An electron and a repulsive charge in a spherical cavity with a harmonic potential: hypervirial bounds

In effective atomic units, H = −½∇² + 1/r + 0.005r² acts in the 3D continuum region r < 6, with ψ = 0 at r = 6. Use moments of the density to locate E, the second level with ℓ = 1, and its force on the wall at r = R = 6, meaning −∂E/∂R at fixed potential. Levels are counted within that sector.

Bounds, including intermediate ones, are rounded outwards (lower ones down, upper ones up). Gaps come from the printed numbers.

With r = 6x and e = 72E, u = r × (radial function) obeys −u″ + Qu = eu, where Q = 2/x² + 12/x + (324/25)x². Let ∫u² dx = 1 and w = u′(1)². For g(0) = 0, the commutator with g∂ + ∂g gives ⟨Dg⟩ = g(1)w, where Dg = ½g‴ + 2(e − Q)g′ − Q′g. So
  g = x: w = 2e − 12⟨1/x⟩ − (1296/25)⟨x²⟩
  g = x²: w = 4e⟨x⟩ − 4⟨1/x⟩ − 36 − (1944/25)⟨x³⟩
  g = x³: w = 6e⟨x²⟩ − 5 − 60⟨x⟩ − (2592/25)⟨x⁴⟩
  g = x⁴: w = 8e⟨x³⟩ − 84⟨x²⟩ − (648/5)⟨x⁵⟩
  g = x⁵: w = 10e⟨x⁴⟩ + 14⟨x²⟩ − 108⟨x³⟩ − (3888/25)⟨x⁶⟩
  g = x⁶: w = 12e⟨x⁵⟩ + 40⟨x³⟩ − 132⟨x⁴⟩ − (4536/25)⟨x⁷⟩
  g = x⁷: w = 14e⟨x⁶⟩ + 81⟨x⁴⟩ − 156⟨x⁵⟩ − (5184/25)⟨x⁸⟩
  g = x⁸: w = 16e⟨x⁷⟩ + 140⟨x⁵⟩ − 180⟨x⁶⟩ − (5832/25)⟨x⁹⟩
If Dg > 0 inside and g(1) ≤ 0, the two sides have opposite signs, so no level has that e. Dg is linear in e, so checking two energies excludes all between. The windows below are placed knowing the levels, from local-energy bounds.

g = 2x − 31x² + 236x³ − 995x⁴ + 2247x⁵ − 2698x⁶ + 1626x⁷ − 387x⁸ has g(1) = 0 and
  x·Dg = e(4x − 124x² + 1416x³ − 7960x⁴ + 22470x⁵ − 32376x⁶ + 22764x⁷ − 6192x⁸) + 100 − 64x − 14160x² + (2873358/25)x³ − (8704636/25)x⁴ + (11584338/25)x⁵ − 178884x⁶ − (6994836/25)x⁷ + (12238128/25)x⁸ − (8429184/25)x⁹ + (2256984/25)x¹⁰.
At e = 58 that is 100 + 168x − 21352x² + (4926558/25)x³ − (20246636/25)x⁴ + (44165838/25)x⁵ − 2056692x⁶ + (26012964/25)x⁷ + (3259728/25)x⁸ − (8429184/25)x⁹ + (2256984/25)x¹⁰, which stays above 0.88 on 0 < x < 1, coming closest near x = 0.72.
At e = 67 that is 100 + 204x − 22468x² + (5245158/25)x³ − (22037636/25)x⁴ + (49221588/25)x⁵ − 2348076x⁶ + (31134864/25)x⁷ + (1866528/25)x⁸ − (8429184/25)x⁹ + (2256984/25)x¹⁰, which stays above 0.98 on 0 < x < 1, coming closest near x = 0.43.
This excludes 58 ≤ e ≤ 67.

g = 5x − 84x² + 630x³ − 2640x⁴ + 6458x⁵ − 9336x⁶ + 7833x⁷ − 3523x⁸ + 657x⁹ has g(1) = 0 and
  x·Dg = e(10x − 336x² + 3780x³ − 21120x⁴ + 64580x⁵ − 112032x⁶ + 109662x⁷ − 56368x⁸ + 11826x⁹) + 276 − 126x − 37800x² + (1559564/5)x³ − (26609304/25)x⁴ + (9007533/5)x⁵ − 1373024x⁶ − (5641704/25)x⁷ + (38997396/25)x⁸ − (40606272/25)x⁹ + (20546136/25)x¹⁰ − (851472/5)x¹¹.
At e = 71 that is 276 + 584x − 61656x² + (2901464/5)x³ − (64097304/25)x⁴ + (31933433/5)x⁵ − 9327296x⁶ + (189008346/25)x⁷ − (61055804/25)x⁸ − (19615122/25)x⁹ + (20546136/25)x¹⁰ − (851472/5)x¹¹, which stays above 1.4 on 0 < x < 1, coming closest near x = 0.23.
At e = 74 that is 276 + 614x − 62664x² + (2958164/5)x³ − (65681304/25)x⁴ + (32902133/5)x⁵ − 9663392x⁶ + (197232996/25)x⁷ − (65283404/25)x⁸ − (18728172/25)x⁹ + (20546136/25)x¹⁰ − (851472/5)x¹¹, which stays above 0.56 on 0 < x < 1, coming closest near x = 0.23.
This excludes 71 ≤ e ≤ 74.

Local-energy bounds show that the second level is the only one between e = 74 and 123, with the next Δ ≈ 63.2 higher. For each degree of g, linear programs extend chains of excluded windows inwards from those two values until the steps become small, each aimed part of the way to the known level and checked exactly. On what is left, any g with g(1) = 1 puts w between the extremes of Dg.
degree | new windows | e ≥ | e ≤ | gap/Δ | w ≥ | w ≤ | seconds
4 | 0 | 74 | 123 | 0.78 | – | – | 0.04
6 | 0 | 74 | 123 | 0.78 | – | – | 0.06
8 | 1 | 74 | 123 | 0.78 | – | – | 0.09
10 | 3 | 85 | 123 | 0.60 | – | – | 0.2
12 | 12 | 90.0 | 94.6 | 0.073 | 135.3 | 143.8 | 0.5
14 | 12 | 91.15 | 91.76 | 0.0097 | 137.4 | 138.7 | 0.6
16 | 11 | 91.406 | 91.471 | 0.0010 | 137.95 | 138.07 | 0.7
The best of these give 1.26952 ≤ E ≤ 1.27044, and the force w/(2R³) = w/432 lies between 0.31932 and 0.31961.

The eigenfunction has e ≈ 91.4, ⟨1/x⟩ ≈ 2.189, ⟨x⟩ ≈ 0.5545 and ⟨x²⟩ ≈ 0.3587 (uncertified), so the first relation reads w ≈ 182.8 − 26.3 − 18.6 ≈ 138.